Quantum free energy of two quartic oscillators with a biquadratic coupling at T = 1

With ħ and Boltzmann's constant 1, H = (p_x² + p_y²)/2 + V on the whole plane, and V = (1/2)x² + 2y² + x⁴ + y⁴ + (1/4)x²y². Bound F = −T ln Z, where Z = tr e^(−H/T).

Bounds are rounded outwards (lower ones down, upper ones up), and the gaps between them come from the printed numbers, unless stated otherwise.

Take a Gaussian state centred at 0 with covariances [3/10, 0; 0, 7/30] in position and [5/4, 0; 0, 3/2] in momentum. By Wick, ⟨x⁴⟩ = 27/100, ⟨x²y²⟩ = 7/100, ⟨y⁴⟩ = 49/300, ⟨x²⟩ = 3/10 and ⟨y²⟩ = 7/30, so ⟨H⟩ = 11/8 + 27/100 + 7/400 + 49/300 + 3/20 + 7/15 = 977/400. The covariances' product has eigenvalues (n + ½)² = 7/20, 3/8, and those Bose occupations give the entropy S = Σ[(n + 1)ln(n + 1) − n ln n] ≈ 0.6787. Any state has ⟨H⟩ − TS ≥ F (Gibbs–Bogoliubov), so F ≤ 1.7638.

Oscillator states |n,m⟩ of frequencies 2 and 5/2 have ⟨H⟩ = (3/8)n² + (1/20)nm + (6/25)m² + (33/20)n + (463/200)m + 197/100, whose lowest values are 1.970, 3.995, 4.525, 6.600, 6.770, 7.560. By Peierls's inequality their Boltzmann factors sum to at most Z, so all those with n, m ≤ 17 together give F ≤ 1.7607.

From below, V = (3/2)x² + (5/2)y² − 5/16 + P with P = (x² − 1/2)² + (y² − 1/4)² + (1/4)(xy)² ≥ 0. Dropping P lowers every level, and leaves a harmonic well with floor −5/16 and ω² = 3, 5. The floor plus Σ T ln(2 sinh(ω/2T)), about −0.3125 + 0.6713 + 1.0050, gives F ≥ 1.3638.

Golden–Thompson, tr e^(A+B) ≤ tr e^A e^B, puts F above its classical value: Z ≤ (T/2π) ∫e^(−V/T). The first factor is 0.15915, and interval arithmetic puts the integral at most 1.7206, so F ≥ 1.2952.

Jensen's inequality for paths about their centroid (Feynman–Hibbs) smears V with variance 1/(12T) = 1/12 into x⁴ + (1/4)x²y² + y⁴ + (49/48)x² + (121/48)y² + 145/576. The same formula then bounds Z from below, with an integral of at least 1.0806, so F ≤ 1.7604.

Another split, picked for its gap in a larger basis, is V = (9/2)x² + 6y² − 8 + P with P = (x² − 2)² + (y² − 2)² + (1/4)(xy)². Now keep P, and let Π project on the harmonic well's states of few quanta. The levels of ΠHΠ bound F from above. Replacing P by the smaller PΠ(ΠPΠ)⁻¹ΠP (Bazley–Fox) bounds it from below, and changes only finitely many harmonic levels, so the rest sum exactly. Gaps are relative to the estimated mean energy above V's minimum, Δ ≈ 2.46.
quanta | states | F ≥ | F ≤ | gap/Δ | time
1 | 3 | 0.098 | 1.950 | 75% | <0.01 s
2 | 6 | 1.472 | 1.782 | 13% | <0.01 s
4 | 15 | 1.7310 | 1.7354 | 0.18% | <0.01 s
6 | 28 | 1.73297 | 1.73342 | 0.018% | 0.01 s
8 | 45 | 1.733116 | 1.733146 | 0.0012% | 0.01 s
12 | 91 | 1.7331251 | 1.7331256 | 2.0×10⁻⁵% | 0.03 s
With 15 states the first levels lie in [1.9581, 1.9589], [3.90, 3.92], [4.475, 4.483], [6.35, 6.39], [6.46, 6.48], [7.35, 7.37]. With the first split, 45 states would leave an unrounded gap of 0.026% of Δ. That split's harmonic bound beats the first row's lower bound.

These are the bounds on F over a range of temperatures, with each simple method's parameters chosen anew.
T | harmonic: F ≥ | classical: F ≥ | 91 states | Gaussian: F ≤ | Peierls: F ≤ | Hibbs: F ≤
2 | −0.170 | 0.212 | [0.496, 0.497] | 0.577 | 0.557 | 0.503
1 | 1.363 | 1.295 | [1.733, 1.734] | 1.764 | 1.761 | 1.761
1/2 | 1.675 | 1.258 | [1.945, 1.946] | 1.960 | 1.959 | 2.086
1/4 | 1.708 | 0.942 | [1.958, 1.959] | 1.972 | 1.970 | 2.698